Contact forces on a line: energy bounds for AABBC with masses 6 : 1 : 6

Particles on a continuous line, at zero total momentum, have H = Σpᵢ²/2mᵢ − Σgᵢⱼ δ(xᵢ − xⱼ), with ħ = 1, masses m_A = 6, m_B = 1 and m_C = 6, and couplings g_AA = 0, g_AB = 1, g_AC = 4, g_BB = 0 and g_BC = −1. Like particles are bosons. Bound the bottom E of the spectrum of AABBC, and test its stability.

Bounds given as decimals are rounded outwards (lower ones down, upper ones up), and decimal values of ε down. Percentages come from the printed numbers.

Pairs. If the kinetic energy is shared out as Σaᵢⱼpᵢⱼ², with pᵢⱼ conjugate to xᵢ − xⱼ, each attractive pair contributes at least −g²/4a. With μ the reduced mass, the naive a = 1/(8μ) drops the pairs' overall motion, and Hall and Post's a = (mᵢ + mⱼ)/(2μΣm) does not. Their optimized version also mixes spectators' momenta into each pᵢⱼ (particles are numbered alphabetically). Percentages are gaps to the best upper bound, relative to its size.
The attractive pairs AB and AC get a = (7/48, 1/24) and E ≥ 4 × (−12/7) + 2 × (−96) = −1392/7 (291%), or a = (49/240, 1/10) and E ≥ 4 × (−60/49) + 2 × (−40) = −4160/49 (67%). With p₁₃ = (p₁ − p₃)/2 + (8779/18114)p₂ + (4210/9057)p₄ + (4421/9057)p₅ and p₁₅ = (p₁ − p₅)/2 − (22/95)p₂ − (5/76)(p₃ + p₄), the shares can be a = (0.26687, 0.15536), rounded down, and E ≥ −55.25 (8.5%).

Orderings. Cut space into the orderings of the particles, and split each contact's g into shares y and y′ for the two orderings that meet there. In one ordering, give the particles numbers u that step up by y from left to right. Completing the squares |∂ᵢΨ + 2mᵢuᵢΨ|², with Σmu shifted to 0, absorbs those shares and leaves the energy ε = −2[Σmu² − (Σmu)²/Σm], so E ≥ min ε. One choice is y = g/2. Another is Barta's, 2mᵢuᵢ = −∂ᵢ ln ψ for ψ = exp(−Σκᵢⱼ|xᵢ − xⱼ|) with κ = μg, and then ε is ψ's local energy. Mirror images are counted together.
Here κ = 0 (AA), 6/7 (AB), 12 (AC), 0 (BB) and −6/7 (BC).
ordering | ε for y = g/2 | 2mu from ψ | its ε
AABBC | −9/10 | −96/7, −96/7, 18/7, 18/7, 156/7 | −3888/49
AABCB | −1 | −96/7, −96/7, 18/7, 24, 6/7 | −4068/49
AACBB | −69/2 | −96/7, −96/7, 180/7, 6/7, 6/7 | −4272/49
ABABC | −47/5 | −96/7, 6/7, −12, 18/7, 156/7 | −3564/49
ABACB | −601/10 | −96/7, 6/7, −12, 24, 6/7 | −3744/49
ABBAC | −117/2 | −96/7, 6/7, 6/7, −72/7, 156/7 | −3264/49
ABBCA | −321/10 | −96/7, 6/7, 6/7, −12/7, 96/7 | −1584/49
ABCAB | −77/2 | −96/7, 6/7, 0, 12, 6/7 | −1392/49
ABCBA | −1 | −96/7, 6/7, 0, −6/7, 96/7 | −1572/49
ACABB | −237/2 | −96/7, 12/7, 72/7, 6/7, 6/7 | −1248/49
ACBAB | −173/5 | −96/7, 12/7, −6/7, 12, 6/7 | −1404/49
BAABC | −1 | −6/7, −12, −12, 18/7, 156/7 | −3384/49
BAACB | −361/10 | −6/7, −12, −12, 24, 6/7 | −3564/49
BABAC | −317/5 | −6/7, −12, 6/7, −72/7, 156/7 | −3084/49
BACAB | −121 | −6/7, −12, 0, 12, 6/7 | −1212/49
BBAAC | −369/10 | −6/7, −6/7, −72/7, −72/7, 156/7 | −2928/49
Halving is limited by BACAB, where u = (0, 1/2, 5/2, 9/2, 5) and E ≥ −2[371/2 − 50²/20] = −121 (138%). Barta's choice is limited by AACBB, and gives E ≥ −4272/49 (71%).

Best shares. Maximizing min ε, with y + y′ ≥ g at each contact, is a convex problem, whose solution is rounded here. The last column compares its multipliers with the orderings' probabilities in the best one-term trial state, each rounded so that they add up to 1.
ordering | y | ε | probability
AABBC | 0, 2.17, 0, 0.22 | −52.49 | <0.001 / <0.001
AABCB | 0, 2.15, 0.32, −1.22 | −52.39 | 0.010 / 0.010
AACBB | 0, 2.55, −1.32, 0 | −52.54 | 0.148 / 0.121
ABABC | 1.41, −1.17, 2.05, 0.29 | −52.52 | 0.001 / 0.001
ABACB | 1.41, −1.15, 2.4, −1.29 | −52.24 | 0.020 / 0.016
ABBAC | 1.49, 0, −1.05, 2.29 | −52.24 | 0.001 / 0.001
ABBCA | 1.8, 0, −0.58, 1.71 | −52.62 | 0.002 / 0.002
ABCAB | 1.84, −0.51, 1.6, −0.89 | −52.67 | 0.022 / 0.025
ABCBA | 1.89, −0.42, −0.42, 1.89 | −52.57 | 0.001 / 0.001
ACABB | 1.46, 1.45, −0.81, 0 | −52.30 | 0.166 / 0.194
ACBAB | 1.6, −0.49, 1.81, −0.8 | −52.38 | 0.021 / 0.025
BAABC | −0.41, 0, 2.13, 0.34 | −52.49 | 0.010 / 0.011
BAACB | −0.41, 0, 2.54, −1.34 | −52.25 | 0.277 / 0.251
BABAC | −0.49, 1.38, −1.13, 2.4 | −52.18 | 0.019 / 0.017
BACAB | −0.84, 1.46, 1.46, −0.84 | −52.70 | 0.157 / 0.192
BBAAC | 0, −0.38, 0, 2.54 | −52.40 | 0.145 / 0.133
So E ≥ −52.70, and with six decimals in y, E ≥ −52.41 (2.9%, 0.1 s).

Upper bounds. The state exp(−Σ c × gap between neighbours) is continuous if each rate c depends only on the two groups that the gap separates, and an ordering then has weight Π1/c, as does its mirror image.
Barta's ψ has c = 96/7 (A|ABBC), 6/7 (B|AABC), 156/7 (C|AABB), 192/7 (AA|BBC), 90/7 (AB|ABC), 12 (AC|ABB), 12/7 (BB|AAC) and 174/7 (BC|AAB), and the weighted mean of its ε gives E ≤ −48.89. Rates (15, 0.96, 22, 24, 15, 15, 1.9, 23) give −50.40, and a sum of six such terms gives −50.92 (8.5 s).

Result. The same method bounds the fragments, whose energies are the break-up thresholds. For the whole cluster, −52.41 ≤ E ≤ −50.92. The thresholds obey E(AABC) ≥ −51.93, E(AAC) + E(BB) ≥ −51.45, E(ABB) + E(AC) ≥ −24.87 and E(ABC) + E(AB) ≥ −24.44, and the rest are no lower than the last, so stability is not proved.